The second D° level of four bosons on a centre of charge 18, by projecting the repulsion

Four identical spinless bosons of unit mass and charge −1 move around a fixed charge Z = 18. In the continuum and in atomic units, H = Σᵢ(pᵢ²/2 − 18/rᵢ) + Σᵢ<ⱼ 1/rᵢⱼ. The sector D° has L = 2 and odd parity, with multiplets at E₁ ≤ E₂ ≤ …. Enclose E₂.

Bounds and ranges are rounded outwards (lower ends down, upper ends up), with the blocks' levels rounded down. The shares kept and each step's gap come from the printed numbers.

Without repulsion the orbitals lie at −162/n², and D° begins with 1s²2p3d at −382.5; 1s²2p4d at −374.625; 1s²2p5d at −370.98. So E₂ ≥ −374.625. As Z → ∞ the second level becomes 1s²2p4d. The hydrogenic Slater integrals of 1s²2p4d, in units of Z, are F⁰ = 5/8 for 1s²; F⁰ = 59/243, G¹ = 112/2187 for 1s2p; F⁰ = 121973/1953125, G² = 32192/48828125 for 1s4d; F⁰ = 14233/236196, F² = 773/59049, G¹ = 19120/1594323, G³ = 3920/531441 for 2p4d.

For a projector P on pair functions, Cauchy–Schwarz gives 1/r₁₂ ≥ P(P r₁₂ P)⁻¹P (Bazley). With a single function this replaces ⟨1/r₁₂⟩ by 1/⟨r₁₂⟩. At Z = 18 the six pairs of 1s²2p4d D° are:
pair | number | ⟨1/r₁₂⟩ | ⟨r₁₂⟩ | share kept
1s² S | 1 | F⁰ = 11.25 | 0.1215 | 73%
1s2p P° | 2 | F⁰ + G¹/3 = 4.678 | 0.2838 | 75%
1s4d D | 2 | F⁰ + G²/5 = 1.126 | 1.170 | 76%
2p4d D° | 1 | F⁰ − F²/5 − G¹/5 + 3G³/35 = 1.006 | 1.211 | 82%
Summed over pairs, that keeps 17.8 of a repulsion of 23.9.

Let P cover all pairs from 1s, 2p, 3d–4d, so that a boson outside this set feels no repulsion. Lower all omitted orbitals of each l to the first of them, written for instance ≥5d (Fox). This comparison Hamiltonian splits into blocks. The inner block, with all four in the set, has 27 states, starting at −362.166 and −356.530. The others have infinitely degenerate levels. Here are the lowest few, one for each symmetry of the core, which is named by its largest component:
1s²2p P° + ≥5d: −349.170 − 162/25 ≥ −355.650
1s²3d D + ≥3p: −330.211 − 162/9 ≥ −348.211
1s² S + ≥3p, ≥5d: −315.741 − 162/9 − 162/25 ≥ −340.221
No such block undercuts −356.530, so E₂ ≥ −356.530.

Next we add hydrogenic shells or compact orbitals r^(l+j) exp(−36r), j = 0, 1, …, whose one-boson levels are also replaced by lower bounds. Compact (1,1) means one s and one p in all. At each step E₂ lies above the lesser of the two block columns, and below full CI in the same orbitals, all verified in interval arithmetic. Gaps are relative to 22.945, the best CI energy's rise above −374.625, and times leave out the integrals and the other moves.
step | added | states | inner block's second level | lowest other block | CI | gap | seconds | other moves tried, and their gaps
1 | 1s, 2p, 3d–4d | 27 | −356.530 | P° + ≥5d at −355.650 | −350.464 | 26% | 0.08 | –
2 | compact (1,1) | 92 | −354.112 | P° + ≥5d at −353.229 | −350.580 | 15% | 0.03 | 3p, 5d: 21%
3 | 3p, 5d | 388 | −353.753 | P° + ≥6d at −350.954 | −351.346 | 10% | 0.2 | compact (2,2,1): 11%
4 | compact (2,2,1) | 1268 | −352.889 | P° + ≥6d at −350.092 | −351.480 | 6.1% | 0.2 | 4p, 6d: 9.6%
5 | compact (3,3,2,1) | 4590 | −352.488 | P° + ≥6d at −349.702 | −351.565 | 4.0% | 0.7 | 4p, 6d: 5.4%; 4f: 6.1%
6 | compact (5,4,3,2) | 13124 | −352.298 | P° + ≥6d at −349.529 | −351.619 | 3.0% | 1.3 | 4p, 6d: 3.4%; 4f: 4.0%
7 | compact (7,6,5,4,3) | 92252 | −352.089 | P° + ≥6d at −349.362 | −351.680 | 1.8% | 19 | 4p, 6d: 2.5%; 4f: 3.0%
Thus −352.089 ≤ E₂ ≤ −351.680, from step 7.

These diagnostics are uncertified, and use unrounded values. The last CI state's repulsion of 21.9 comes mainly from the pair symmetries below. The fourth column is the share that the projection misses in each step's own CI state. The last is how far the second inner level, whichever state that then is, falls if this symmetry's repulsion is dropped.
symmetry | pairs | repulsion | missed at steps 1–7 | fall
S | 1.00 | 10.9 | 27%, 6.6%, 6.5%, 3.3%, 2.4%, 1.9%, 1.3% | 11.0
P° | 2.00 | 8.18 | 24%, 14%, 10%, 4.6%, 2.1%, 1.3%, 0.65% | 8.68
D | 2.00 | 1.94 | 23%, 23%, 9.0%, 7.9%, 6.1%, 4.3%, 1.8% | 1.97
D° | 1.00 | 0.859 | 17%, 17%, 5.6%, 5.3%, 4.8%, 4.0%, 2.4% | 0.867
In all 0.25 is missed, 57% of it in S pairs, against a last gap of 0.409. Traces aside, the CI state (in brackets, the inner block's) has 2.000 (2.000) s, 1.000 (1.000) p and 1.000 (1.000) d bosons, and in unscreened orbitals it includes 83% (88%) 1s²2p4d, 13% (6.4%) 1s²2p5d, 2.7% (2.2%) 1s²2p3d and 1.3% (1.3%) 1s²3p4d.

A core with L = 0 and even parity can't couple with a free boson to D°. The D° continuum starts at the lowest P° level of three bosons, which a separate calculation puts in [−344.65, −344.64]. So E₂ is bound by 7.03 to 7.45. Step 7's other eigenvalues put E₁ in [−357.711, −357.349]. With the inner block's next level in place of its second, the lower bound on E₃ first clears −351.680 at step 3, with −351.133, and reaches −349.522 at step 7, which proves E₃ − E₂ ≥ 2.158.

Beyond first order, Δ = E₂ + (37/32)Z² − 1.32578Z lies in [−1.329, −0.919]. Projection and CI at other charges give:
Z = 6 (1s, 2p–3p, 3d–7d + 25 compact): E₂ in [−34.725, −34.658], Δ in [−1.055, −0.987]
Z = 10 (1s, 2p–3p, 3d–6d + 25 compact): E₂ in [−103.501, −103.347], Δ in [−1.134, −0.979]